Electron capture from hydrogen (n = 2) into C⁵⁺ (n = 9)

An electron in ℝ³ has H = −½Δ − 6/r_A − 1/r_B in atomic units, with A and B fixed R apart. In ξ = (r_A+r_B)/R and η = (r_B−r_A)/R, the level 9kσ of CH⁶⁺ has axial angular momentum m = 0, one node in ξ and 7 nodes in η, and 10lσ has one more in η (the names are those of the united atom). How close do their energies E come for 35 ≤ R ≤ 50?

Bounds are rounded outwards (lower ones down, upper ones up). Percentages and the tables' bounds on the gap come from the printed numbers.

A's n = 9 parabolic state with n₁ = 1, n₂ = 7 has E ≈ −2/9 − 1/R − 27/(2R²) − 153/R³, and B's n = 2 state with n₂ = 0 has E ≈ −1/8 − 6/R + 18/R² − 36/R³. To order 1/R these uncertified curves meet at 5/(7/72) = 51.4, and with all their terms at 43.3. Their combinations have 7 + 0 = 7 or 8 nodes in η.

With E = −2p²/R², 2r_Ar_B(H−E) is the sum of X = −∂(ξ²−1)∂ + p²(ξ²−1) − 7Rξ on ξ > 1 and Y = −∂(1−η²)∂ + p²(1−η²) − 5Rη on |η| < 1. Both levels use X's second eigenvalue α, with Y's eighth or ninth β. Those never coincide, so 9kσ and 10lσ can't cross. As α + β grows with p and vanishes at a level, the level is above a trial energy exactly when α + β > 0 there. On Laguerre and Legendre series, X and Y are diagonal plus a sum of squares. Dropping the squares beyond a cut gives exact floors under α and β, and zeroing the coefficients beyond it gives ceilings.
At R = 43.27 and p = 15.454, 9kσ has α ≤ −237.697 and β ≤ 237.691, so α + β ≤ −0.006, and 10lσ has α ≥ −237.70 and β ≥ 237.72, so α + β ≥ 0.02. In Y, 238.8(1−η²) − 216.4η crests at η = −0.45 with the value 287.8, 50.1 above 9kσ's β ≈ 237.7, so the electron has to tunnel from B to A.

At 43.27, cuts at N Laguerre and L Legendre terms give:
N | L | 9kσ | 10lσ | apart by at least | time
3 | 18 | [−0.420, −0.254] | [−0.396, −0.231] | overlap | 30 ms
3 | 20 | [−0.325, −0.254] | [−0.274, −0.244] | overlap | 30 ms
4 | 23 | [−0.2592, −0.2550] | [−0.2556, −0.2539] | overlap | 20 ms
4 | 26 | [−0.25552, −0.25509] | [−0.25535, −0.25504] | overlap | 20 ms
5 | 29 | [−0.2551336, −0.2551297] | [−0.2550776, −0.2550738] | 0.0000521 | 20 ms
6 | 29 | [−0.2551305, −0.2551300] | [−0.2550746, −0.2550741] | 0.0000554 | 20 ms

From 35 to 50 the two trade places. The last column has each one's probability (uncertified) of being on B's side of the crest in Y's potential.
R | 9kσ | 10lσ | gap ≤ | on B
35 | [−0.284, −0.283] | [−0.268, −0.267] | 0.017 | >0.99, 0.01
43.2 | [−0.25531, −0.25530] | [−0.25518, −0.25517] | 0.00014 | 0.95, 0.05
43.25 | [−0.255175, −0.255174] | [−0.255109, −0.255108] | 6.7×10⁻⁵ | 0.77, 0.23
43.27 | [−0.25513014, −0.25513013] | [−0.25507419, −0.25507418] | 5.60×10⁻⁵ | 0.50, 0.50
43.29 | [−0.255096, −0.255095] | [−0.255031, −0.255030] | 6.6×10⁻⁵ | 0.23, 0.77
43.35 | [−0.25503, −0.25502] | [−0.25488, −0.25487] | 0.00016 | 0.03, 0.97
50 | [−0.250, −0.249] | [−0.239, −0.238] | 0.012 | <0.01, >0.99

A table says nothing between its rows, but the product RE falls as R grows, by the virial theorem. So on a stretch [x, y] the gap is at least (y × 10lσ's floor at y − x × 9kσ's ceiling at x)/y. For instance,
on [48, 50], (48×0.25 − 50×0.239)/50 ≥ 0.00100;
on [46.6, 48], (46.6×0.2518 − 48×0.243)/48 ≥ 0.00145;
on [45.62, 46.6], (45.62×0.2527 − 46.6×0.2463)/46.6 ≥ 0.00108;
on [43.2734, 43.2787], (43.2734×0.255123 − 43.2787×0.255057)/43.2787 ≥ 3.47×10⁻⁵;
on [43.2682, 43.2734], (43.2682×0.255133 − 43.2734×0.255068)/43.2734 ≥ 3.43×10⁻⁵;
on [43.2629, 43.2682], (43.2629×0.255144 − 43.2682×0.255078)/43.2682 ≥ 3.47×10⁻⁵;
on [36, 38.2], (36×0.2797 − 38.2×0.2617)/38.2 ≥ 0.00189;
on [35, 36], (35×0.283 − 36×0.266)/36 ≥ 0.00913.
43 stretches prove a gap of at least 3.00×10⁻⁵, 70 stretches (2.5 s) prove 5.10×10⁻⁵, and 126 stretches (3.7 s) prove 5.50×10⁻⁵. So the least gap is in [5.50×10⁻⁵, 5.60×10⁻⁵], which fixes it to 1.8%; its top end is 0.045% of hydrogen's n = 2 binding energy.

The slopes of the two series differ by 5/R² − 63/R³ − 351/R⁴ = 0.00179 at R = 43.3. With that, Landau–Zener theory (no bound) gives even odds of capture in one passage at the radial speed π(5.60×10⁻⁵)²/(2 ln 2 × 0.00179) = 4.0×10⁻⁶.